Which solvable potential comes closest to a stretched-exponential well?

In the continuum in three dimensions, H = −∇² + V(r) (ħ = 1, mass ½), with V(r) = −5e^(−√r). With n radial nodes, bound the levels (n = 0, ℓ = 1), (n = 0, ℓ = 2), (n = 1, ℓ = 1) and (n = 2, ℓ = 0) by pointwise comparison with solvable potentials. Errors, in brackets, are relative to the binding energy.

Bounds are rounded outwards (lower ones down, upper ones up). Errors and the gap come from the printed numbers.

Let U be V plus the centrifugal term. If U − W ≥ c everywhere, min–max puts each level above c plus W's level, and U − W ≤ c puts it below. Each c is proved in interval arithmetic, for rounded parameters. Only some of the forms tried are listed. On each side the last is the best, leaving aside any that barely improves on a simpler one. Errors are measured from the middle of the node count's interval.

For n = 0, ℓ = 1, U = −5e^(−√r) + 2/r², and a validated node count gives −0.39879 < E < −0.39878.
- The Coulomb form, W = s(s − 1)/r² − b/r, has the level −b²/(2n + 2s)². With s = 2 and b = 2.44: W = 2/r² − 2.44/r and U − W ≥ −0.0736, tightest at r ≈ 3.3. Adding −(2.44/4)² ≈ −0.3721 gives E ≥ −0.446 (12%).
- The Pöschl–Teller form, W = α²s(s − 1)/sinh²(αr) − α²b(b + 1) sech²(αr), has the level −α²(b − s − 2n)² if b > s + 2n. With α = 0.27, s = 1.63 and b = 3.06: W = 0.07486101/sinh²(0.27r) − 0.90568044 sech²(0.27r) and U − W ≥ −0.2638, tightest at r ≈ 2.0 and 4.9. Adding −(0.27·1.43)² ≈ −0.1491 gives E ≥ −0.413 (3.6%).
- From below, the search found no gain from moving s away from 2 in the Coulomb form.
- Pöschl–Teller, with α = 0.21, s = 2 and b = 4.79: W = 0.0882/sinh²(0.21r) − 1.22307381 sech²(0.21r) and U − W ≤ 0.0007, tightest at r ≈ 3.6 and ∞. Adding −(0.21·2.79)² ≈ −0.3433 gives E ≤ −0.342 (14%).
- Kratzer, with s = 2.64 and b = 3.89: W = 4.3296/r² − 3.89/r and U − W ≤ 0.1546, tightest at r ≈ 2.5 and 8.8. Adding −(3.89/5.28)² ≈ −0.5428 gives E ≤ −0.388 (2.7%).
- The trigonometric Rosen–Morse form, W = s(s − 1)α²/sin²(αr) − bα cot(αr), has the level −b²/(2n + 2s)² + α²(n + s)² inside a wall at π/α. With α = 0.12, s = 2.43 and b = 3.14: W = 0.05003856/sin²(0.12r) − 0.3768 cot(0.12r) and U − W ≤ −0.06049, tightest at r ≈ 5.2. Adding 0.2916² − (3.14/4.86)² ≈ −0.33240 gives E ≤ −0.3928 (1.5%).
The gap is 5.1%. This is how far the two best curves lie from U:
r | 1.4 | 2.5 | 3.9 | 5.9 | 8.3
probability inside r | 2% | 16% | 49% | 85% | 98%
Pöschl–Teller, below | 0.0407 | 0.0059 | 0.0046 | 0.0053 | 0.0490
trigonometric Rosen–Morse, above | 0.0185 | 0.0031 | 0.0024 | 0.0008 | 0.0178

For n = 0, ℓ = 2, U = −5e^(−√r) + 6/r², and a validated node count gives −0.16948 < E < −0.16947.
- Pöschl–Teller, with α = 0.17, s = 2.33 and b = 3.98: W = 0.08955821/sinh²(0.17r) − 0.57280956 sech²(0.17r) and U − W ≥ −0.09605, tightest at r ≈ 3.7 and 8.2. Adding −(0.17·1.65)² ≈ −0.07868 gives E ≥ −0.1748 (3.1%).
- Pöschl–Teller, with α = 0.15, s = 3 and b = 5.52: W = 0.135/sinh²(0.15r) − 0.809784 sech²(0.15r) and U − W ≤ 0.0013, tightest at r ≈ 6.1 and 98. Adding −(0.15·2.52)² ≈ −0.1429 gives E ≤ −0.141 (17%).
- Kratzer, with s = 3.48 and b = 4.03: W = 8.6304/r² − 4.03/r and U − W ≤ 0.16729, tightest at r ≈ 7.3. Adding −(4.03/6.96)² ≈ −0.33527 gives E ≤ −0.1679 (0.93%).
- The Eckart form, W = s(s − 1)α²/sinh²(αr) − bα coth(αr), has the level −b²/(2n + 2s)² − α²(n + s)² if b > 2α(n + s)². With α = 0.044, s = 3.55 and b = 4.28: W = 0.01752564/sinh²(0.044r) − 0.18832 coth(0.044r) and U − W ≤ 0.2194, tightest at r ≈ 3.9 and 7.8. Adding −(4.28/7.1)² − 0.1562² ≈ −0.38779 gives E ≤ −0.1683 (0.69%).

For n = 1, ℓ = 1, U = −5e^(−√r) + 2/r², and a validated node count gives −0.13686 < E < −0.13685.
- Eckart, with α = 0.031, s = 2 and b = 3.13: W = 0.001922/sinh²(0.031r) − 0.09703 coth(0.031r) and U − W ≥ 0.096, tightest at r ≈ 5.5 and ∞. Adding −(3.13/6)² − 0.093² ≈ −0.2808 gives E ≥ −0.185 (35%).
- Pöschl–Teller, with α = 0.19, s = 1.51 and b = 4.52: W = 0.02780061/sinh²(0.19r) − 0.90070944 sech²(0.19r) and U − W ≥ −0.118, tightest at r ≈ 1.9 and 9.4. Adding −(0.19·1.01)² ≈ −0.0368 gives E ≥ −0.155 (13%).
- Pöschl–Teller, with α = 0.13, s = 2 and b = 6.04: W = 0.0338/sinh²(0.13r) − 0.71861504 sech²(0.13r) and U − W ≤ 0.0001, tightest at r ≈ 7.2 and ∞. Adding −(0.13·2.04)² ≈ −0.0703 gives E ≤ −0.070 (49%).
- Kratzer, with s = 2.57 and b = 3.73: W = 4.0349/r² − 3.73/r and U − W ≤ 0.14105, tightest at r ≈ 2.1 and 10. Adding −(3.73/7.14)² ≈ −0.27291 gives E ≤ −0.1318 (3.7%).

For n = 2, ℓ = 0, U = −5e^(−√r), and a validated node count gives −0.09892 < E < −0.09891.
- Pöschl–Teller, with α = 0.22, s = 0.71 and b = 5.37: W = −0.00996556/sinh²(0.22r) − 1.65561396 sech²(0.22r) and U − W ≥ −0.13195, tightest at r ≈ 0.71 and 10. Adding −(0.22·0.66)² ≈ −0.02108 gives E ≥ −0.1531 (55%).
- Kratzer, with s = 1.81 and b = 3.35: W = 1.4661/r² − 3.35/r and U − W ≤ 0.11345, tightest at r ≈ 1.4 and 14. Adding −(3.35/7.62)² ≈ −0.19328 gives E ≤ −0.0798 (19%).

By these comparisons, the step from (n = 0, ℓ = 2) up to (n = 1, ℓ = 1) is between 0.013 and 0.043, which proves their order.